Bounds on the spread of a 3a′ hole in nitroxyl

Nitroxyl, HNO, lies in the yz plane, with z pointing from N to O and H on the +y side. It has N–H = 1.07 Å, N–O = 1.20 Å and ∠HNO = 109°. Ĥ is the Coulomb Hamiltonian of 12 electrons (4 more are frozen) in 9 orbitals: 3a′² 4a′² 5a′² 6a′² 1a″² 7a′² of Hartree–Fock (RHF) in cc-pVDZ, and the 3 virtual combinations closest to the STO-3G space. Its rounded integrals define a finite-basis problem, not the continuum one. Energies are in eV, with totals counted from E(RHF) = −129.799 Eh. The Fock levels are 3a′ −41.69 (59% on O), 4a′ −26.72 (48% on N), 5a′ −20.09 (54% on O), 6a′ −17.92 (54% on O), 1a″ −16.07 (57% on O), 7a′ −11.35 (49% on O), 2a″ 4.40 (57% on N), 8a′ 13.59 (57% on H) and 9a′ 20.64 (54% on N). Percentages are uncertified weights of orbitals on atoms and, below, of vectors in excitations i → a of the RHF determinant (only the largest are listed).

ψ is the lowest of 1316 ¹A′ states (in Cs). An electron is suddenly removed from 3a′. Bound the probability F(t) that the ion is left less than t above ψ, from k Lanczos steps on the normalized hole state. Their diagonal and off-diagonal elements a_k and b_k are fixed by its first 2k energy moments (ψ comes from an untimed, verified diagonalization). Bounds are rounded outwards. Widths are taken from the printed bounds; other table entries, intermediate steps and diagnostics use unrounded values.

The 3a′ spin orbital has occupation 0.9955, and its hole spreads over 3080 ²A′ states with mean a₁ = 42.154, against Koopmans' 41.69. The variance, b₁² = 7.305², is 18% 4a′ 1a″ → 2a″, 12% 3a′ 7a′ → 8a′ and 12% 3a′ 4a′ → 9a′. By Cantelli, F(34) ≤ 7.305²/(7.305² + 8.154²) ≈ 0.446 and F(58) ≥ 15.846²/(7.305² + 15.846²) ≈ 0.824.

With a₂ = 57.957 and b₂ = 19.032, the orthonormal polynomials at t = 46 are p₁ = 3.846/7.305 = 0.5265 and p₂ = (−11.957×0.5265 − 7.305)/19.032 = −0.7146. So a line at 46 can hold at most 1/(1 + 0.5265² + 0.7146²) ≈ 0.560. It does so when the Lanczos matrix is extended to 3×3 with the diagonal element 46 − 19.032×0.5265/(−0.7146) ≈ 60.0, which gives the rounded weights 0.4214 at 35.4, 0.5594 at 46 and 0.0192 at 78.8. By the Chebyshev–Markov–Stieltjes inequalities, its weight below t, without and with that line, encloses the true one: F(46) is in [0.421, 0.981]. No gap is needed.

The chain goes on with (a, b) = (65.0, 28.5), (78.6, 35.1), …, and 32 steps take 340 ms. The table bounds F(t), and its last row the most that any cell of a fine partition of the energy axis can hold:
t | k = 1 | k = 2 | k = 4 | k = 8 | k = 16 | k = 32
34 | [0, 0.446] | [0, 0.305] | [0, 0.282] | [0.002, 0.227] | [0.010, 0.190] | [0.039, 0.163]
38 | [0, 0.756] | [0, 0.731] | [0.006, 0.655] | [0.027, 0.555] | [0.078, 0.401] | [0.133, 0.246]
40 | [0, 0.921] | [0, 0.912] | [0.034, 0.844] | [0.075, 0.768] | [0.111, 0.667] | [0.149, 0.483]
42 | [0, 1] | [0.075, 0.958] | [0.122, 0.936] | [0.177, 0.909] | [0.215, 0.888] | [0.305, 0.856]
44 | [0.059, 1] | [0.251, 0.973] | [0.292, 0.962] | [0.381, 0.942] | [0.519, 0.918] | [0.687, 0.889]
46 | [0.216, 1] | [0.421, 0.981] | [0.475, 0.971] | [0.590, 0.951] | [0.712, 0.929] | [0.806, 0.903]
50 | [0.535, 1] | [0.640, 0.993] | [0.713, 0.982] | [0.796, 0.964] | [0.843, 0.947] | [0.871, 0.930]
58 | [0.824, 1] | [0.828, 1] | [0.881, 0.995] | [0.903, 0.988] | [0.917, 0.982] | [0.933, 0.972]
any one line | ≤ 1 | ≤ 0.93 | ≤ 0.84 | ≤ 0.75 | ≤ 0.70 | ≤ 0.61

Diagonalization (uncertified) finds the main lines 0.098 at 40.01 (20% 1a″ 7a′² → 2a″ 9a′), 0.072 at 40.13 (14% 6a′ 1a″ 7a′ → 2a″ 8a′), 0.087 at 42.15 (17% 5a′ 1a″ 7a′ → 2a″ 8a′) and 0.18 at 42.27 (17% 3a′ hole). The widest interval left, at t = 42, is 0.15 eV from the line at 42.15. No line has half the weight, but 32 steps do not prove it.

For each hole, the same bounds on F at a window's two ends bound the weight in it:
hole | occupation | a₁ | b₁ | k | heaviest Ritz line | window | weight in it
3a′ | 0.995 | 42.15 | 7.31 | 32 | 0.454 at 42.45 | 40 to 44 | [0.204, 0.739]
4a′ | 0.993 | 26.98 | 7.57 | 32 | 0.457 at 25.35 | 23 to 27 | [0.329, 0.822]
5a′ | 0.991 | 20.62 | 7.01 | 32 | 0.509 at 18.40 | 16 to 20 | [0.665, 0.755]
6a′ | 0.993 | 18.35 | 7.45 | 32 | 0.644 at 15.56 | 14 to 18 | [0.662, 0.877]
1a″ | 0.957 | 17.62 | 5.47 | 32 | 0.927 at 16.44 | 14 to 18 | [0.926, 0.929]
7a′ | 0.989 | 11.66 | 7.23 | 32 | 0.942 at 10.09 | 8 to 12 | [0.941, 0.943]